An image state outside a metal in a pressing field and a parallel magnetic field

The image charge is 1, so v = 0.25/z. In atomic units H = −½ d²/dz² + V on the continuum z > 0, with a hard wall at 0 and V = −v + 0.001z + 0.00005z², for B = 0.01 and an orbit centred on the wall. Enclose E, the third level.

Bounds are rounded outwards (lower ones down, upper ones up), and coefficients so as to lower each tangent and raise the parabola; even an exact value may get a small safety margin. Gaps and percentages come from the printed numbers.

Since V ≥ −0.25/z, the Coulomb level with two nodes, n = 3, gives E ≥ −0.25²/(2·3²) = −1/288. V is convex in 1/z, so it lies above its tangent at z = 13, 0.05134 − 0.6388/z. Hence E ≥ 0.05134 − 0.6388²/(2·3²) ≥ 0.02866. V is concave in z², so it lies below the parabola −0.00874 + 0.00009063z² that touches at z = 20. Its frequency is ω = √0.00018126, so E ≤ −0.00874 + 5.5ω ≤ 0.06531.

Some values, each from the unrounded v:
z | V | tangent | parabola
0.5 | −0.499 | −1.23 | −0.00872
2 | −0.123 | −0.268 | −0.00838
4 | −0.0577 | −0.108 | −0.00729
9 | −0.0147 | −0.0196 | −0.00140
10 | −0.0100 | −0.0125 | 3.23e-4
20 | 0.0275 | 0.0194 | 0.0275
30 | 0.0667 | 0.0300 | 0.0728
40 | 0.114 | 0.0354 | 0.136
90 | 0.492 | 0.0442 | 0.725

Temple's E ≥ ⟨H⟩ − variance/(ρ − ⟨H⟩) needs a floor ρ under all but three levels. The tangent at z = 16, with n = 4, gives 0.07039 − 0.9157²/(2·4²) ≥ 0.04418, which is below E. Counting nodes in a staircase below V gives ρ = 0.076.

Lehmann's and Ritz's bounds from z (1 + (α − 0.25)z)exp(−αz), with a geometric sequence of α chosen afresh in each row. The moments (uncertified) are Ritz's, and the variance is that of the mixture with the highest Temple bound. Gaps are relative to the last ⟨v⟩.
functions | first α | ratio | ⟨z⟩ | ⟨v⟩ | variance | lower | upper | gap/⟨v⟩ | seconds, given the α
3 | 0.17 | 1.3 | 18.6 | 0.0307 | 3.1e-4 | 0.040 | 0.055 | 0.59 | 0.02
4 | 0.2 | 1.3 | 21.0 | 0.0248 | 2.6e-4 | 0.043 | 0.057 | 0.55 | 0.03
5 | 0.2 | 1.2 | 17.2 | 0.0271 | 9.5e-5 | 0.0483 | 0.0519 | 0.14 | 0.03
7 | 0.3 | 1.2 | 18.0 | 0.0253 | 1.8e-5 | 0.05064 | 0.05135 | 0.028 | 0.04
10 | 0.2 | 1.2 | 17.7 | 0.0254 | 1.8e-6 | 0.050974 | 0.051021 | 0.0019 | 0.06
14 | 0.09 | 1.2 | 17.7 | 0.0254 | 3.9e-7 | 0.051004 | 0.051017 | 5.1e-4 | 0.07
19 | 0.08 | 1.2 | 17.7 | 0.0253 | 2.9e-8 | 0.05101454 | 0.05101555 | 4.0e-5 | 0.09

So 0.05101454 ≤ E ≤ 0.05101555. Half of the variance comes from z < 5.0 with three functions, and from z < 22 with 19. Relative to ⟨v⟩, the earlier lower bounds fall short of the best upper one by 215% (Coulomb) and 88% (tangent).

Some low levels:
level | tangent | parabola | lower | upper
1 | −0.02668 | −0.00331 | −0.023730 | −0.023729
2 | 0.00984 | 0.03683 | 0.021535 | 0.021537
3 | 0.02866 | 0.06531 | 0.051014 | 0.051016
4 | 0.04418 | 0.0912 | 0.07723 | 0.07735